Certifying the spin gap of a C₁₂H₁₂ non-Kekulé diradical with one pentagon in the Hubbard model

The molecule is C₁₂H₁₂, with the SMILES [CH2]C(=C)C(=C)C1=CC=C([CH2])C1=C. Its 12 carbons, numbered in that order, have one π orbital each, and the 12 bonds are 1–2–3, 4–5, 6–7–8–9–10, 11–12, 2–4, 4–6, 6–11 and 9–11. The Hamiltonian is H = −t Σ hᵢⱼ + U Σ nᵢ↑nᵢ↓, where hᵢⱼ = Σσ (c†ᵢσ cⱼσ + h.c.) hops along a bond. Here t = 1 and U = 2, so energies are in units of t.

For 12 π electrons in this finite lattice model, E(S) is the lowest energy with total spin S. Which spin lies lowest, and by how much?

Bounds are rounded outwards (lower ones down, upper ones up). Gaps and ratios come from the rounded numbers.

The Hückel levels are −2.372, −1.876, −1.150, −1, −0.671, 0 (twice), 0.533, 0.811, 1.575, 1.918 and 2.232, so 12 free electrons leave an open shell, with two in the two orbitals at 0. That level is spanned by |1⟩ − |3⟩ and |5⟩ − |6⟩ + |8⟩ − |10⟩ + |12⟩, which share no atom. The odd ring on atoms 6, 7, 8, 9 and 11 puts the graph outside Lieb's theorem. The table has the first four of the seven possible spins.

S | multiplets | free electrons | E(S) ≤ (Lanczos vector)
0 | 226,512 | −14.14 | −9.4510
1 | 382,239 | −14.14 | −9.4247
2 | 196,625 | −12.93 | −8.5902
3 | 44,044 | −11.12 | −7.5122

The trial states suggest Δ = E(1) − E(0) ≈ 0.0263, but a positive lower bound on Δ needs a lower bound on E(1) above −9.4510. We minimize ⟨H⟩ over moments for which ⟨A†B⟩ is a positive semidefinite matrix, and verify the dual solution in interval arithmetic. The sector enters as ⟨A†Z⟩ = 0 for Z = Σnᵢ − 12 and the total Sᶻ − S and S⁺, which annihilate a multiplet's top state. Moments are averaged over the symmetry (1↔3). Rung 0 draws A and B from 1, cᵢσ, nᵢ, nᵢ↑nᵢ↓, cᵢ↑cᵢ↓ and the spins Sᵢ, and each later rung adds a family, all together with adjoints, spin-rotated images and i ↔ j.

rung | added | moments | seconds | E(0) ≥ | E(1) ≥ | Δ ≥ | Δ ≤
0 | – | 413 and 758 | 1 | −14.1141 | −14.1141 | −4.6631 | 4.6894
1 | nᵢ↓cᵢ↑ on the 12 atoms | 580 and 1092 | 1.5 | −10.1717 | −9.9398 | −0.4888 | 0.7470
2 | Sᶻᵢcⱼ↑ + S⁻ᵢcⱼ↓ on the 12 bonds | 1188 and 2354 | 7.1 | −9.7572 | −9.6341 | −0.1831 | 0.3325
3 | c†ⱼ↓cᵢ↑cᵢ↓ on the 12 bonds | 2116 and 4271 | 34 | −9.7453 | −9.6190 | −0.1680 | 0.3206

No rung proves Δ > 0: the last leaves 0.1943 between the bounds on E(1), which is 7.4 times the expected gap. The differences of each rung's two lower bounds, 0.2319, 0.1231 and 0.1263 from rung 1 on, are only estimates. At rung 1, a rotation-invariant mixture with only ⟨S²⟩ ≥ 2 has 580 moments and gives E(1) ≥ −10.1717, a loss of 0.2319. Keeping Sᶻ = 1 but dropping the condition on S⁺ gives −9.9398, with no loss at these digits.

Some uncertified moments at rung 3, beside the symmetry-averaged trial states', are:

moment | S = 0, optimum | S = 0, trial | S = 1, optimum | S = 1, trial
⟨Sᶻ₁⟩ | 0.000 | 0.000 | 0.273 | 0.282
⟨Sᶻ₂⟩ | 0.000 | 0.000 | −0.052 | −0.060
⟨Sᶻ₄⟩ | 0.000 | 0.000 | −0.007 | −0.028
⟨Sᶻ₅⟩ | 0.000 | 0.000 | 0.124 | 0.129
⟨Sᶻ₆⟩ | 0.000 | 0.000 | 0.102 | 0.142
⟨Sᶻ₇⟩ | 0.000 | 0.000 | −0.016 | −0.055
⟨Sᶻ₈⟩ | 0.000 | 0.000 | 0.107 | 0.145
⟨Sᶻ₉⟩ | 0.000 | 0.000 | −0.011 | −0.031
⟨h₁₂⟩ | 1.199 | 1.208 | 1.198 | 1.219
⟨h₂₄⟩ | 0.757 | 0.717 | 0.742 | 0.674
⟨h₄₅⟩ | 1.385 | 1.401 | 1.368 | 1.446
⟨h₄₆⟩ | 0.910 | 0.903 | 0.916 | 0.882
⟨h₆₇⟩ | 1.077 | 1.058 | 1.074 | 1.076
⟨h₆,₁₁⟩ | 0.871 | 0.841 | 0.863 | 0.846
⟨h₇₈⟩ | 1.301 | 1.336 | 1.289 | 1.319
⟨h₈₉⟩ | 0.946 | 0.894 | 0.954 | 0.903
electrons per orbital at −0.671 | 1.842 | 1.846 | 1.786 | 1.861
electrons per orbital at 0.000 | 0.998 | 1.001 | 0.995 | 1.000
electrons per orbital at 0.533 | 0.162 | 0.141 | 0.213 | 0.140
electrons per orbital at 0.811 | 0.121 | 0.135 | 0.147 | 0.120

For other values of U the first rungs give these lower bounds on Δ.

U | E(0) ≤ | E(1) ≤ | difference | rung 1 | rung 2
1 | −11.552 | −11.542 | 0.010 | −0.162 | −0.066
4 | −6.522 | −6.479 | 0.043 | −0.967 | −0.362
8 | −3.745 | −3.711 | 0.034 | −1.059 | −0.373
16 | −1.951 | −1.932 | 0.019 | −0.725 | −0.225